LiH³⁺ in a hard spheroid

Let r₁ and r₂ be the distances from z = −0.5 and z = 0.5 on the axis. An electron is kept to r₁ + r₂ < 1.5, with ψ = 0 on the boundary and H = −½∇² − 1/r₁ − 3/r₂, in atomic units. Enclose E, the lowest level with L_z = 0, in the 3D continuum.

Bounds are rounded outwards (lower ones down, upper ones up), as are the least and greatest ratios before they are added. Gaps come from the printed numbers.

Removing the wall and merging the charges gives E ≥ −8.

With ξ, η = (r₁ ± r₂) and ψ = f(ξ)g(η), 2r₁r₂(H − ε)ψ/ψ = α(ξ) + β(η), where
  αf = (1 − ξ²)f″ − 2ξf′ − (½εξ² + 4ξ)f,
  βg = (η² − 1)g″ + 2ηg′ + (½εη² − 2η)g.
For positive f and g that vanish at the wall, min α + min β ≥ 0 proves E ≥ ε, and max α + max β ≤ 0 proves E ≤ ε, since (H − ε)ψ/ψ then has one sign (Barta). Put ξ = 1 + ½t in f and η = 1 − 2t in g, with derivatives in t from now on. When a quotient's numerator and denominator are expanded in t^j(1 − t)^(n − j), it is a weighted mean of the ratios of their coefficients.

At ε = 3.5:
  αf = −(4t + t²)f″ − (4 + 2t)f′ − (5.75 + 3.75t + 0.4375t²)f, and a finite α needs f″(1) = −(6/5)f′(1),
  f = (1 − t)(25 − 11t + t²) = 25 − 36t + 12t² − t³,
  α = (0.25 − 6.5t + 12.5625t² + 1.0625t³ − 0.4375t⁴)/(25 − 11t + t²),
  with ratios 0.25/25 ≈ 0.0100, −5.5/89 ≈ −0.0618, −5.4375/118 ≈ −0.0461, 7.6875/69 ≈ 0.1114, 6.9375/15 ≈ 0.4625.
  βg = −(t − t²)g″ − (1 − 2t)g′ − (0.25 + 3t − 7t²)g,
  g = 15 − 6t − 13t² + 5t³ + 4t⁴ − 2t⁵,
  β = (2.25 − 3.5t + 3.25t² − 8.25t³ + 23t⁴ − 36.5t⁵ + 34t⁶ − 14t⁷)/(15 − 6t − 13t² + 5t³ + 4t⁴ − 2t⁵),
  with ratios 2.25/15 ≈ 0.1500, 12.25/99 ≈ 0.1237, 29.5/266 ≈ 0.1109, 34.25/375 ≈ 0.0913, 31.25/299 ≈ 0.1045, 10.25/135 ≈ 0.0759, 8/32 ≈ 0.2500, 0.25/3 ≈ 0.0833.
Since −0.062 + 0.075 > 0, E ≥ 3.5.

At ε = 4.1:
  αf = −(4t + t²)f″ − (4 + 2t)f′ − (6.05 + 4.05t + 0.5125t²)f,
  f = (1 − t)(83 − 35t + t² + t³) = 83 − 118t + 36t² − t⁴,
  α = (−30.15 + 7.6t + 9.1625t² − 12.1625t³ − 4.5625t⁴ − 0.5125t⁵)/(83 − 35t + t² + t³),
  with ratios −30.15/83 ≈ −0.3633, −143.15/380 ≈ −0.3767, −261.9375/691 ≈ −0.3791, −240.575/624 ≈ −0.3855, −121.75/280 ≈ −0.4348, −30.625/50 ≈ −0.6125.
  βg = −(t − t²)g″ − (1 − 2t)g′ + (0.05 − 4.2t + 8.2t²)g,
  g = 10 − 2t − 13t² + 8t³ − t⁴,
  β = (2.5 + 5.9t − 60.25t² + 150.6t³ − 160.25t⁴ + 69.8t⁵ − 8.2t⁶)/(10 − 2t − 13t² + 8t³ − t⁴),
  with ratios 2.5/10 ≈ 0.2500, 20.9/58 ≈ 0.3603, 6.75/127 ≈ 0.0531, 18.6/136 ≈ 0.1368, 26.55/75 ≈ 0.3540, 4.6/20 ≈ 0.2300, 0.1/2 ≈ 0.0500.
Since −0.363 + 0.361 < 0, E ≤ 4.1.

Polynomials fitted to flatten α and β do better, and are checked exactly. Numerical solutions guide the fits and each ε. The ranges are taken at ε ≈ E, and gaps are relative to the rise 11.8 above the free level for charge 4.
degree | range of α | range of β | lower | upper | relative gap | seconds
2 | 2.5 | 0.81 | 2.5 | 10.3 | 0.66 | 0.08
3 | 0.16 | 0.059 | 3.51 | 4.07 | 0.047 | 0.1
4 | 0.017 | 0.029 | 3.71 | 3.84 | 0.011 | 0.1
6 | 3.5e-6 | 4.3e-4 | 3.76585 | 3.76685 | 8.5e-5 | 0.1
8 | 5.2e-8 | 3.3e-6 | 3.7663339 | 3.7663416 | 6.5e-7 | 0.2
11 | 9.8e-12 | 9.5e-10 | 3.7663377820 | 3.7663377843 | 1.9e-10 | 0.2
α and β approach the separation constants −0.1698 and 0.1698 (uncertified).

Varying the wall's ξ:
wall's ξ | lower | upper
1.35 | 10.1512 | 10.1513
1.5 | 3.7663 | 3.7664
1.7 | −0.5029 | −0.5028
1.9 | −2.6732 | −2.6731